Choosing N-representability conditions beyond P, Q and G: the valence electrons of Ge₂ at 3.30 Å

Ge₂, with its nuclei 3.30 Å apart along z. We keep 8 electrons in 8 localized RHF/def2-TZVP orbitals, and freeze the other 56. Filled in the mean field: 1 = s(Ge1), 2 = s(Ge2), 3 = σ(Ge1–Ge2), 4 = π(Ge1–Ge2). Empty: 5 = π*(Ge1–Ge2), 6 = p(Ge1), 7 = p(Ge2), 8 = σ*(Ge1–Ge2).

H = Σ h_pq E_pq + ½ Σ (pq|rs)(E_pq E_rs − δ_qr E_ps), where E_pq = a_p†a_q + b_p†b_q, and a and b annihilate up and down electrons. Our bounds are for this finite model, defined by these rounded integrals, with h_pq = h_qp, (pq|rs) = (qp|rs) = (rs|pq) and all others zero. Repulsion integrals under 5 were replaced by their mean field. All energies are in millihartree.
h11 = −2163, h22 = −2163, h33 = −2049, h44 = −1815, h55 = −1825, h66 = −1837, h77 = −1837, h88 = −1866, h12 = −7, h13 = −145, h18 = −129, h23 = −145, h28 = 129, h67 = −20
(11|11) = 418, (11|22) = 136, (11|33) = 254, (11|44) = 239, (11|55) = 256, (11|66) = 365, (11|77) = 141, (11|88) = 266, (22|22) = 418, (22|33) = 254, (22|44) = 239, (22|55) = 256, (22|66) = 141, (22|77) = 365, (22|88) = 266, (33|33) = 318, (33|44) = 248, (33|55) = 246, (33|66) = 248, (33|77) = 248, (33|88) = 288, (44|44) = 241, (44|55) = 246, (44|66) = 226, (44|77) = 226, (44|88) = 240, (55|55) = 259, (55|66) = 235, (55|77) = 235, (55|88) = 248, (66|66) = 363, (66|77) = 148, (66|88) = 247, (77|77) = 363, (77|88) = 247, (88|88) = 286
(13|13) = 27, (14|14) = 31, (15|15) = 41, (16|16) = 78, (18|18) = 41, (23|23) = 27, (24|24) = 31, (25|25) = 41, (27|27) = 78, (28|28) = 41, (34|34) = 19, (35|35) = 8, (36|36) = 12, (37|37) = 12, (38|38) = 84, (45|45) = 93, (46|46) = 10, (47|47) = 10, (48|48) = 11, (56|56) = 11, (57|57) = 11, (58|58) = 13, (68|68) = 12, (78|78) = 12
(11|13) = −6, (11|18) = −17, (11|23) = 9, (11|28) = −25, (11|38) = 94, (11|45) = 103, (22|13) = 9, (22|18) = 25, (22|23) = −6, (22|28) = 17, (22|38) = −94, (22|45) = −103, (33|13) = 30, (33|18) = 33, (33|23) = 30, (33|28) = −33, (44|13) = 15, (44|18) = 18, (44|23) = 15, (44|28) = −18, (55|13) = 10, (55|18) = 13, (55|23) = 10, (55|28) = −13, (66|13) = 11, (66|18) = 5, (66|23) = 11, (66|28) = −24, (66|38) = 76, (66|45) = 81, (77|13) = 11, (77|18) = 24, (77|23) = 11, (77|28) = −5, (77|38) = −76, (77|45) = −81, (88|13) = 16, (88|18) = 20, (88|23) = 16, (88|28) = −20
(13|18) = 33, (13|38) = 5, (14|15) = 36, (14|34) = 8, (15|34) = 9, (15|58) = 5, (16|27) = 5, (16|36) = 9, (16|37) = 5, (16|68) = 8, (18|38) = −5, (18|45) = −8, (23|28) = −33, (23|38) = −5, (24|25) = −36, (24|34) = 8, (25|34) = −9, (25|58) = −5, (27|36) = 5, (27|37) = 9, (27|78) = −8, (28|38) = −5, (28|45) = −8, (34|58) = 14, (35|48) = 9, (36|68) = 12, (37|78) = −12, (38|45) = 71, (46|56) = 10, (47|57) = −10

How cheaply can we bound the energy E of the lowest singlet to within 5? The variational 2-RDM (two-electron reduced density matrix) lower bound, or bootstrap, is a semidefinite program. Its unknowns are the one- and two-body moments (expectation values), and it minimizes ⟨H⟩ under conditions that the true state meets. The moments that it finds, the minimizer, need not be those of any state. They can be taken real, and averaged over spin rotations and the changes of orbitals' signs that leave H unchanged. We start with the sum rules ⟨N⟩ = 8, ⟨E_pq N⟩ = 8⟨E_pq⟩ and ⟨S²⟩ = 0, and with ⟨O†O⟩ ≥ 0 for every O that removes two electrons (the P condition), adds two (Q) or moves one (G). At each step we try further conditions, going on to larger ones, up to a limit, if none gains much. We shortlist them by their results, and from that list keep the cheapest that meets the target, or else the cheapest that gains at least nine tenths as much as the best.

For orbital 1, say, α1 = a1†a1, β1 = b1†b1, α1′ = 1 − α1, n1 = E11, m1 = 2 − n1, S1 is its spin, and z1, s1 and d1 project on zero, single and double occupation. A configuration lists the number of electrons in each orbital. The upper bound comes from a truncated configuration-interaction (CI) trial state, here multireference CISD (up to two electrons moved from 22220000, 22202000 or 22111001), at −9884.41. Its main configurations, with their weights rounded down, are 22220000 71.4%, 22202000 14.9%, 22111001 4.8%, 22020002 2.6%, 22002002 1.5%, 02220200 0.96%. We build several such states with the help of full CI, which is affordable here, and pick one with a small error. Full CI also guides the search, by showing how much is left to gain. Numbers are computed in floating point unless they are called proved. Proved bounds are rounded outwards. Unproved energies and gains can be off by 1 in their last digit, as we round them so that they add up. Working uses the printed numbers, an expectation value given without working uses the unrounded moments, and a 0 may be a small number rounded.

Step 1. P, Q and G give −9919.37, which leaves a gap of 34.96. We show a few of the moments, rounded, in units of 10⁻³. We mostly pick ones that differ a lot from the trial state's, or that a test below depends on.
moment | meaning | trial state | minimizer
d7 | p(Ge2) doubly occupied | 13 | 14
m4 | holes in π(Ge1–Ge2) | 405 | 925
n6 | electrons in p(Ge1) | 28 | 532
n7 | electrons in p(Ge2) | 28 | 532
z2 | s(Ge2) empty | 15 | 46
m2n7 | holes in s(Ge2) times electrons in p(Ge2) | 50 | 173
S2·S7 | spin correlation of s(Ge2) and p(Ge2) | 0 | 14
Against the trial state, the minimizer changes the terms of H that move no electrons by +64.0. Among the others, it saves most on moving an electron from π(Ge1–Ge2) to π*(Ge1–Ge2) (−60.1).
With K = n5 + n6 + n7 + n8 electrons excited, ⟨K(K − 1)⟩/⟨K⟩ would be 1 for double excitations alone. It is 1.33 in the trial state and 1.58 in the minimizer, whose excitations come in larger bunches.

Erdahl's T1 condition is ⟨O†O + OO†⟩ ≥ 0 for any sum O of products of three annihilators. The three-body terms cancel. T2 is like T1, but for products of a creator followed by two annihilators. The negative eigenvalues of the whole T1 matrix, over spin orbitals, add up to −2326 in those units, with most weight on products of the orbitals 158 (6%), 258 (6%), 138 (6%) and 238 (6%). Those of T2 add up to −8395, led by 8†45 (2%), 8†38 (2%), 4†18 (2%) and 4†28 (2%).

To find the numbered tests, we scan thousands of simple inequalities at the minimizer, and pick a few that it breaks, favouring short ones with a large estimated gain.

(1) The spin of p(Ge2) can couple to s(Ge2) only while that holds one electron, and S2·S7 is −¾ in a singlet and ¼ in a triplet. So S2·S7 ≤ ¼ s2.
⟨¼ s2 − S2·S7⟩ = ¼(29) − 14 = −6.75, which is impossible. The trial state gives 1.9. Mixing in 6.75/8.65 ≈ 78% of the trial state would repair it, so alone it can close at most that much of the gap.

(2) X = α7 + β7 − β2′ takes integer values, so X(X − 1) ≥ 0.
⟨½X(X − 1)⟩ = ⟨β2′ − β2′α7 − β2′β7 + α7β7⟩ = 61 − 48 − 39 + 14 = −12, which is impossible. The trial state gives 5.7. So alone it can close at most 12/17.7 ≈ 68% of the gap.

T2′ extends T2 by letting each of its two squares add its own single annihilators, on any of the same orbitals, to O. Braces limit O to some orbitals. Three sets in braces give the orbitals for each of O's three factors. Doublet or quartet limits O to that spin. We can ask that a few orbitals have a positive reduced density matrix, with only the electron numbers and spins that the other orbitals can complete. Its higher moments are new unknowns, shared with any other condition on those orbitals.
A condition's cost is its number of Lagrange multipliers: one for an equation or inequality, and r(r + 1)/2 for each spin block with r rows, which makes 6304 for P, Q and G. Its least eigenvalue is that of its matrix at the current minimizer, in the moments' units, with a row for each distinct product of operators. Its gain is the rise in the bound when we add it and solve again. A density matrix has a row for each allowed state. Higher moments are chosen to make the least eigenvalue as large as possible, even where kept conditions share them.
To search for good orbitals for a type of condition, we estimate the gains of many choices, solve with up to three of the most promising, and list the best. Other candidates may just take the orbitals of a numbered test. In all we solve with 18 conditions, and list 11.
condition | cost | least eigenvalue | gain
(2) alone | 1 | – | 0.18
(1) alone | 1 | – | 0.22
(2) for every choice of orbitals | 56 | – | 0.35
(1) for every choice of orbitals | 56 | – | 0.42
T2 on {2}†{2,3}{3,4,5,8} | 148 | −15 | 1.10
quartet T2 on {1,2,3,8} | 300 | −14 | 1.33
T2 on {1,3,8} | 423 | −18 | 1.42
T2′ on {2,3,8}†{2}{4,5,7} | 510 | −15 | 1.26
T1 on {1,3,6,7,8} | 875 | −27 | 2.87
density matrix of {1,2,3,8} | 945 | −0.65 | 6.48
T2 on {1,3}†{1,3,5}{1,3,4,5,8} | 1074 | −19 | 2.59
We keep the density matrix of {1,2,3,8}, and the gap falls to 28.48.

Step 2.
moment | meaning | trial state | minimizer
d8 | σ*(Ge1–Ge2) doubly occupied | 52 | 65
m4 | holes in π(Ge1–Ge2) | 405 | 971
n6 | electrons in p(Ge1) | 28 | 503
m1n6 | holes in s(Ge1) times electrons in p(Ge1) | 50 | 139
S4·S8 | spin correlation of π(Ge1–Ge2) and σ*(Ge1–Ge2) | 4 | 25

The negative eigenvalues of T1 add up to −1739, led by 158 (6%), 258 (6%), 145 (6%) and 245 (6%). Those of T2 add up to −5586, led by 3†15 (2%), 3†25 (2%), 8†38 (2%) and 8†45 (2%).

(3) The spin of π(Ge1–Ge2) can couple to σ*(Ge1–Ge2) only while that holds one electron. So S4·S8 ≤ ¼ s8.
⟨¼ s8 − S4·S8⟩ = ¼(52) − 25 = −12, which is impossible. The trial state gives 9.8. So alone it can close at most 12/21.8 ≈ 55% of the gap.

(4) X = α6 + β6 − α1′ takes integer values, so X(X − 1) ≥ 0.
⟨½X(X − 1)⟩ = ⟨α1′ − α1′α6 − α1′β6 + α6β6⟩ = 45 − 32 − 37 + 13 = −11, which is impossible. The trial state gives 5.7. So alone it can close at most 11/16.7 ≈ 66% of the gap.

Three-positivity is ⟨O†O⟩ ≥ 0 for every O with terms of degree one and three, with the three-body moments as new unknowns.
We solve with 27 conditions, and list 12. From a long list like this one we also drop some at random, but never the best of all.
condition | cost | least eigenvalue | gain
(4) alone | 1 | – | 0.16
(3) alone | 1 | – | 0.08
(3) for every choice of orbitals | 56 | – | 0.14
T2 on {1,2,6} | 423 | −6.6 | 0.08
T2′ on {1,3,8}†{4,5}{1,3,8} | 1252 | −31 | 1.58
quartet T2 on {2,3,4,5,8} | 1275 | −14 | 0.91
density matrices of {1,3,4,5} and {2,3,4,5} | 1890 | −0.53 | 5.50
T1 on {1,2,3,4,5,8} | 2695 | −38 | 4.22
quartet T2 on {4,5,6,7,8}†{3,5,6,7,8}{4,5,6,7,8} | 2850 | −19 | 1.09
T2 on {6,7,8}†{5,8}{1,3,4,5,6,7} | 2976 | −28 | 0.61
three-positivity on {2,3,4,5} | 5732 | −14 | 2.26
T1 on {1,2,3,4,5,6,8} | 6958 | −38 | 5.15
We keep the density matrices of {1,3,4,5} and {2,3,4,5}, and the gap falls to 22.98.

Step 3.
moment | meaning | trial state | minimizer
m4 | holes in π(Ge1–Ge2) | 405 | 1016
n6 | electrons in p(Ge1) | 28 | 532
n7 | electrons in p(Ge2) | 28 | 532
m1n6 | holes in s(Ge1) times electrons in p(Ge1) | 50 | 122
E31 | an electron from s(Ge1) to σ(Ge1–Ge2) | 29 | 77

The negative eigenvalues of T1 add up to −1097, led by 158 (6%), 258 (6%), 156 (6%) and 257 (6%). Those of T2 add up to −3138, led by 8†38 (3%), 8†48 (3%), 8†58 (2%) and 1†16 (2%).

(5) This tests the amplitude for moving an electron from p(Ge1) to p(Ge2) with the T1 operators u = a1a6b6, v = a1b6a7, w = a3a6b6 and x = a1a8b8, writing (u,v) for ⟨u†v + vu†⟩.
(u,u) = ⟨α1α6β6 + α1′α6′β6′⟩ = ⟨α1′ − α1′α6 − α1′β6 + α6β6⟩ = 40 − 29 − 32 + 13 = −8, which is already impossible
(v,v) = ⟨α1β6α7 + α1′β6′α7′⟩ = ⟨α1′ − α1′β6 − α1′α7 + β6α7⟩ = 40 − 32 − 14 + 75 = 69
(w,w) = ⟨α3α6β6 + α3′α6′β6′⟩ = ⟨α3′ − α3′α6 − α3′β6 + α6β6⟩ = 159 − 63 − 46 + 13 = 63
(x,x) = ⟨α1α8β8 + α1′α8′β8′⟩ = ⟨α1′ − α1′α8 − α1′β8 + α8β8⟩ = 40 − 21 − 20 + 66 = 65
(u,v) = ⟨a7†a6α1′ − a7†a6β6⟩ = 1 − 17 = −16
(u,w) = ⟨−a3†a1 + a3†a1α6 + a3†a1β6⟩ = −39 + 11 + 15 = −13
(u,x) = ⟨a8†b8†b6a6⟩ = 10
(v,w) = ⟨−a1†a7†a6a3⟩ = −13
(v,x) = ⟨−a8†b8†b6a7⟩ = 8
(w,x) = 0
For O = 8u + 2v + 2w − x, (O,O) = 64(−8) + 4(69) + 4(63) + 65 + 32(−16) + 32(−13) − 16(10) + 8(−13) − 4(8) − 4(0) = −1143, which is impossible. The trial state gives 193. So alone it can close at most 1143/1336 ≈ 86% of the gap.

We solve with 13 conditions, and list 9.
condition | cost | least eigenvalue | gain
(5) alone | 1 | – | 0.54
three-positivity on {2,4,8} | 1094 | −5.0 | 0.04
T2′ on {1,2,3,8}†{2,3}{6,7} | 1126 | −12 | 0.83
quartet T2 on {1,3,5,6,7,8} | 4095 | −13 | 1.14
three-positivity on {2,3,7,8} | 5732 | −8.2 | 1.47
T1 on {1,2,3,4,5,6,8} | 6958 | −23 | 2.39
T2′ on {1,5,6,7,8} | 10455 | −12 | 0.77
all of T1 | 15792 | −24 | 5.48
T2′ on {3,4,5,6,7,8}†{3,4,8}{3,4,5,6,7,8} | 17853 | −33 | 1.96
We keep all of T1, and the gap falls to 17.50.

Step 4.
moment | meaning | trial state | minimizer
m4 | holes in π(Ge1–Ge2) | 405 | 1017
n6 | electrons in p(Ge1) | 28 | 501
n7 | electrons in p(Ge2) | 28 | 501
S4·S6 | spin correlation of π(Ge1–Ge2) and p(Ge1) | 0 | −197
S4·S7 | spin correlation of π(Ge1–Ge2) and p(Ge2) | 0 | −197
Against the trial state, the minimizer changes the terms of H that move no electrons by +37.4. Among the others, it saves most on moving an electron from π(Ge1–Ge2) to π*(Ge1–Ge2) (−55.0).

The whole T1 matrix has hardly any negative part. The negative eigenvalues of T2 add up to −949, led by 8†38 (6%), 8†48 (5%), 8†58 (3%) and 8†68 (2%).

We solve with 8 conditions, and list 7.
condition | cost | least eigenvalue | gain
density matrices of all pairs | 420 | −1.8 | 0.01
three-positivity on {1,3,6,8} | 5732 | −3.2 | 0.37
T1 on {1,2,3,4,5,6,8} | 6958 | 0.02 | 0.00
T2 on {1,3,6,7,8} | 9150 | −8.2 | 0.46
T2 on {1,5,6,7,8}†{1,3,4,8}{1,5,6,7,8} | 19945 | −16 | 0.86
three-positivity on {1,3,6,7,8} | 21330 | −7.0 | 1.19
quartet T2 | 25200 | −13 | 2.33
The last addition has cut the gain of T1 on {1,2,3,4,5,6,8} from 2.39 to 0.00. We keep quartet T2, and the gap falls to 15.17.

In one more step we solve with 2 conditions, but the one that we would keep narrows the gap by only 4%. We stop without it.

These four additions cost 43827, and fall short of the target. Leaving out each addition in turn would lose 0.28, 0.55, 3.50 and 2.33. For comparison, P, Q and G would leave 23.12 with all of T1 at a cost of 15792, or 8.37 with all of T2′ at a cost of 164856.

For the conditions that we kept, the Lagrange multipliers write H as a constant plus terms with nonnegative expectation values (a sum-of-squares certificate, too long to print). Rounding them and the trial state, checking in exact arithmetic and rounding the result outwards proves −9899.59 ≤ E ≤ −9884.41.
Evaluating the certificate in the trial state shows where the remaining gap is, rounded so as to add up: 0.90 in P, 2.42 in Q, 3.16 in G, 1.06 in the density matrix of {1,2,3,8}, 1.08 in the density matrices of {1,3,4,5} and {2,3,4,5}, 4.26 in all of T1 and 2.29 in quartet T2. Full CI gives −9886.86, so 2.45 of the gap is the trial state's own error.